Handy–Bessis bounds for a symmetric top in the potential −30 cos θ − 50 cos²θ, with M = 1 and K = 1

A symmetric top, whose axis is at an angle θ to a field, has H = J² + V with V = −30 cos θ − 50 cos²θ. Energies are in units of the rotational constant B, and leave out the constant (A − B)K². The angular momentum is M = 1 about the field and K = 1 about the axis, and J is not truncated. Bound the lowest level of this sector, E₀.

Bounds, including derived ones, are rounded outwards (lower ones down, upper ones up). Widths and widening factors come from the printed numbers, and keep two significant digits.

Let z = cos θ, with a prime for d/dz. The lowest state has no node, so μₜ = ∫zᵗ Gψ dz, with G = (1 + z), are the moments of a positive measure. For a test function Gh, (H − E)Gh = GR with
  R = (z² − 1)h″ + (4z − 2)h′ + (−50z² − 30z + 2 − E)h.
At E = E₀, ∫GRψ dz = 0. Taking h = zᵗ gives
  −50μₜ₊₂ − 30μₜ₊₁ + [(t + 1)(t + 2) − E]μₜ − 2tμₜ₋₁ − t(t − 1)μₜ₋₂ = 0
With μ₀ = 1, in terms of E and μ₁,
  μ₂ = 0.04 − 0.02E − 0.6μ₁
  μ₃ = −0.064 + 0.012E + 0.48μ₁ − 0.02Eμ₁
  μ₄ = (20 − 32E + E² − 1280μ₁ + 60Eμ₁)/2500
  μ₅ = (−440 + 202E − 6E² + 5640μ₁ − 400Eμ₁ + 5E²μ₁)/12500
  μ₆ = (3320 − 1832E + 98E² − E³ − 63840μ₁ + 5880Eμ₁ − 90E²μ₁)/125000

Their Hankel matrix must be positive, also when weighted by 1 − z². For instance,
  μ₂ − μ₁² = 0.04 − 0.02E − 0.6μ₁ − μ₁² ≥ 0
  μ₂μ₄ − μ₃² = (−472 + 108E + 16E² − E³ + 4520μ₁ + 600Eμ₁ − 30E²μ₁ + 9600μ₁² + 600Eμ₁² − 50E²μ₁²)/125000 ≥ 0
Where that fails, some h has R > 0, which the integral above forbids at E₀. At E = −70,
  h = z² − 1.4z + 0.54
  h′ = 2z − 1.4
  h″ = 2
  R = −50z⁴ + 40z³ + 97z² − 126.6z + 39.68
R is positive for −1 < z < 1. As h > 0 too, the local energy E + R/h exceeds E, and E₀ > −70 (Barta).
At E = −63.9,
  h = z⁶ − 3z⁵ + 3.9z⁴ − 2.72z³ + 1.104z² − 0.261z + 0.0318
  h′ = 6z⁵ − 15z⁴ + 15.6z³ − 8.16z² + 2.208z − 0.261
  h″ = 30z⁴ − 60z³ + 46.8z² − 16.32z + 2.208
  R = −50z⁸ + 120z⁷ + 14.9z⁶ − 310.7z⁵ + 392.61z⁴ − 219.478z³ + 59.5536z² − 7.2939z + 0.40962
R is positive for −1 < z < 1, with minimum 8.3×10⁻⁵ at z ≈ 0.865. Also h > 0, so E₀ > −63.9.
At E = −61,
  h = −z⁴ − 10z³ + 21z² − 14.5z + 3.509
  h′ = −4z³ − 30z² + 42z − 14.5
  h″ = −12z² − 60z + 42
  R = 50z⁶ + 530z⁵ − 841z⁴ − 707z³ + 1864.55z² − 1100.77z + 208.067
R is positive for −1 < z < 1, with minimum 0.0073 at z ≈ 0.898. Here h changes sign at z ≈ 0.681. Kept only where h < 0, so that hR < 0, the test function is a trial state of energy below E, so E₀ < −61.
At E = −63.5,
  h = −z⁶ + z⁵ + 1.6z⁴ − 3.6z³ + 2.61z² − 0.887z + 0.1268
  h′ = −6z⁵ + 5z⁴ + 6.4z³ − 10.8z² + 5.22z − 0.887
  h″ = −30z⁴ + 20z³ + 19.2z² − 21.6z + 5.22
  R = 50z⁸ − 20z⁷ − 229.5z⁶ + 249.5z⁵ + 147.1z⁴ − 367.35z³ + 219.725z² − 54.2905z + 4.8594
R is positive for −1 < z < 1, with minimum 0.0012 at z ≈ 0.944. Here h changes sign at z ≈ 0.526, so E₀ < −63.5.
The table has the best bounds found as more moments are used, each with an exactly checked h. Diagonalization guides the search for E. The interval's width is relative to the first excitation energy in this sector, E₁ − E₀ ≈ 28.7.

moments up to | matrix size | E₀ | width | seconds
z² | 2 | [−79, 7] | 3.0 | 0.02
z⁴ | 3 | [−68.7, −38] | 1.1 | 0.02
z⁶ | 4 | [−64.8, −61.8] | 0.10 | 0.02
z⁸ | 5 | [−63.87, −63.55] | 0.011 | 0.02
z¹⁰ | 6 | [−63.757, −63.729] | 9.8×10⁻⁴ | 0.03
z¹² | 7 | [−63.7464, −63.7444] | 7.0×10⁻⁵ | 0.03
z¹⁴ | 8 | [−63.745589, −63.74547] | 4.1×10⁻⁶ | 0.04
z¹⁶ | 9 | [−63.7455419, −63.7455363] | 2.0×10⁻⁷ | 0.05

With moments up to z⁸: leaving out the matrix weighted by 1 − z² widens the interval to [−190, −24], by a factor of 520.

Let E* be the lowest level for M = 2. With test functions (1 − z)^(1/2) (1 + z)^(3/2) h,
  R = (z² − 1)h″ + (6z − 2)h′ + (−50z² − 30z + 6 − E)h
  −50μₜ₊₂ − 30μₜ₊₁ + [(t + 2)(t + 3) − E]μₜ − 2tμₜ₋₁ − t(t − 1)μₜ₋₂ = 0
  μ₂ = 0.12 − 0.02E − 0.6μ₁
  μ₃ = −0.112 + 0.012E + 0.6μ₁ − 0.02Eμ₁
  μ₄ = (188 − 44E + E² − 1700μ₁ + 60Eμ₁)/2500
At E = −47.8,
  h = z⁶ − 2.5z⁵ + 2.8z⁴ − 1.7z³ + 0.65z² − 0.161z + 0.0237
  h′ = 6z⁵ − 12.5z⁴ + 11.2z³ − 5.1z² + 1.3z − 0.161
  h″ = 30z⁴ − 50z³ + 33.6z² − 10.2z + 1.3
  R = −50z⁸ + 95z⁷ + 54.8z⁶ − 270.5z⁵ + 264.94z⁴ − 116.11z³ + 24.315z² − 2.7388z + 0.29706
R is positive for −1 < z < 1, with minimum 9.7×10⁻⁴ at z ≈ 0.790. Also h > 0, so E* > −47.8.
At E = −46.8,
  h = −z⁶ + 2.6z⁴ − 3.4z³ + 1.84z² − 0.527z + 0.072
  h′ = −6z⁵ + 10.4z³ − 10.2z² + 3.68z − 0.527
  h″ = −30z⁴ + 31.2z² − 20.4z + 3.68
  R = 50z⁸ + 30z⁷ − 248.8z⁶ + 104z⁵ + 270.88z⁴ − 310.77z³ + 124.322z² − 20.1076z + 1.1756
R is positive for −1 < z < 1, with minimum 0.0023 at z ≈ 0.875. Here h changes sign at z ≈ 0.406, so E* < −46.8.
Moments up to z¹⁶ put E* in [−47.333185, −47.333170], and E* − E₀ in [16.4123513, 16.4123719].